Local energies for two electrons on a bow tie

The bonds ⟨ij⟩ are 1–2, 1–3, 2–3, 3–4, 3–5, 4–5. An up and a down electron hop with amplitude −t, and have energy U on the same site and V on bonded sites. Enclose the lowest eigenvalue E₀ for
  (a) t = 1; U = 4; V = 1
  (b) t = 2 on 1–2, 4–5 and 1 elsewhere; U = −4; V = −2
  (c) t = 1; U = 12; V = 3

Bounds are rounded outwards (lower ones down, upper ones up). Percentages come from the rounded numbers as printed.

(a) Let ψ depend on the particles' sites, in the order named. No off-diagonal element is positive, so by Perron–Frobenius some ground state is nonnegative and has every symmetry. Up to the site permutations (1 4 2 5) and (1 2), and exchanging the electrons, the amplitudes (with their weights) are ψ₁ on [1,1] (4), ψ₂ on [1,2] (4), ψ₃ on [1,3] (8), ψ₄ on [1,4] (8), ψ₅ on [3,3] (1). The weight w counts the configurations that share an amplitude. H is symmetric for the squared norm Σ wψ², and ⟨H⟩ = Σ wψ(Hψ)/Σ wψ². On the amplitudes, H acts as
  (Hψ)₁ = 4ψ₁ − 2ψ₂ − 2ψ₃
  (Hψ)₂ = −2ψ₁ + ψ₂ − 2ψ₃
  (Hψ)₃ = −ψ₁ − ψ₂ − 2ψ₄ − ψ₅
  (Hψ)₄ = −2ψ₃ − 2ψ₄
  (Hψ)₅ = −8ψ₃ + 4ψ₅
The row sums are 0, −3, −5, −4, −4, so E₀ ≥ −5 (Gershgorin).

For any positive ψ, the lowest level is a weighted average of the entry-by-entry ratios Hψ/ψ, as the overlap of ψ with that nonnegative ground state shows. So the least ratio is a lower bound (Barta), while ⟨H⟩ is an upper bound. ψ = (2, 3, 5, 5, 5) gives Hψ = (−8, −11, −20, −20, −20), with ratios of about −4, −3.67, −4, −4, −4. The least gives E₀ ≥ −4, and ⟨H⟩ = (−64 − 132 − 800 − 800 − 100)/(16 + 36 + 200 + 200 + 25) = −632/159 ≤ −3.9748.

ψ = (33, 47, 84, 85, 85) gives Hψ = (−130, −187, −335, −338, −332), with ratios of about −3.94, −3.98, −3.99, −3.98, −3.91. The least gives E₀ ≥ −335/84 ≥ −3.9881, and ⟨H⟩ = (−17160 − 35156 − 225120 − 229840 − 28220)/(4356 + 8836 + 56448 + 57800 + 7225) ≤ −3.9765.

Hence −3.9881 ≤ E₀ ≤ −3.9765, a gap of 0.29% of the trial energy's depth below the best unsymmetrized configuration (at 0). Numerically (uncertified) E₀ ≈ −3.97654, so the lower bound has over 99% of the slack.

(b) Now
  (Hψ)₁ = −4ψ₁ − 4ψ₂ − 2ψ₃
  (Hψ)₂ = −4ψ₁ − 2ψ₂ − 2ψ₃
  (Hψ)₃ = −ψ₁ − ψ₂ − 4ψ₃ − 2ψ₄ − ψ₅
  (Hψ)₄ = −2ψ₃ − 4ψ₄
  (Hψ)₅ = −8ψ₃ − 4ψ₅
The row sums are −10, −8, −9, −6, −12, so E₀ ≥ −12.

ψ = (4, 3, 3, 2, 5) gives Hψ = (−34, −28, −28, −14, −44), with ratios of about −8.5, −9.33, −9.33, −7, −8.8. The least gives E₀ ≥ −28/3 ≥ −9.3334, and ⟨H⟩ = (−544 − 336 − 672 − 224 − 220)/(64 + 36 + 72 + 32 + 25) = −1996/229 ≤ −8.7161.

ψ = (11, 9, 9, 4, 15) gives Hψ = (−98, −80, −79, −34, −132), with ratios of about −8.91, −8.89, −8.78, −8.5, −8.8. The least gives E₀ ≥ −98/11 ≥ −8.9091, and ⟨H⟩ = (−4312 − 2880 − 5688 − 1088 − 1980)/(484 + 324 + 648 + 128 + 225) = −1772/201 ≤ −8.8159.

ψ = (60, 49, 47, 20, 78) gives Hψ = (−530, −432, −415, −174, −688), with ratios of about −8.83, −8.82, −8.83, −8.7, −8.82. The least gives E₀ ≥ −53/6 ≥ −8.8334, and ⟨H⟩ = (−127200 − 84672 − 156040 − 27840 − 53664)/(14400 + 9604 + 17672 + 3200 + 6084) ≤ −8.8189.

Hence −8.8334 ≤ E₀ ≤ −8.8189, a gap of 0.30% of the trial energy's depth below the best unsymmetrized configuration (at −4). Numerically E₀ ≈ −8.8192, so the lower bound has 98% of the slack.

(c) Now
  (Hψ)₁ = 12ψ₁ − 2ψ₂ − 2ψ₃
  (Hψ)₂ = −2ψ₁ + 3ψ₂ − 2ψ₃
  (Hψ)₃ = −ψ₁ − ψ₂ + 2ψ₃ − 2ψ₄ − ψ₅
  (Hψ)₄ = −2ψ₃ − 2ψ₄
  (Hψ)₅ = −8ψ₃ + 12ψ₅
The row sums are 8, −1, −3, −4, 4, so E₀ ≥ −4.

ψ = (1, 2, 3, 5, 2) gives Hψ = (2, −2, −9, −16, 0), with ratios 2, −1, −3, −3.2, 0. The least gives E₀ ≥ −16/5 = −3.2, and ⟨H⟩ = (8 − 16 − 216 − 640)/(4 + 16 + 72 + 200 + 4) = −108/37 ≤ −2.9189.

ψ = (2, 4, 10, 19, 6) gives Hψ = (−4, −12, −30, −58, −8), with ratios of about −2, −3, −3, −3.05, −1.33. The least gives E₀ ≥ −58/19 ≥ −3.0527, and ⟨H⟩ = (−32 − 192 − 2400 − 8816 − 48)/(16 + 64 + 800 + 2888 + 36) = −2872/951 ≤ −3.0199.

ψ = (8, 17, 43, 84, 23) gives Hψ = (−24, −51, −130, −254, −68), with ratios of about −3, −3, −3.02, −3.02, −2.96. The least gives E₀ ≥ −127/42 ≥ −3.0239, and ⟨H⟩ = (−768 − 3468 − 44720 − 170688 − 1564)/(256 + 1156 + 14792 + 56448 + 529) ≤ −3.0227.

Hence −3.0239 ≤ E₀ ≤ −3.0227, a gap of 0.040% of the trial energy's depth below the best unsymmetrized configuration (at 0). Numerically E₀ ≈ −3.02276, so the lower bound has 95% of the slack.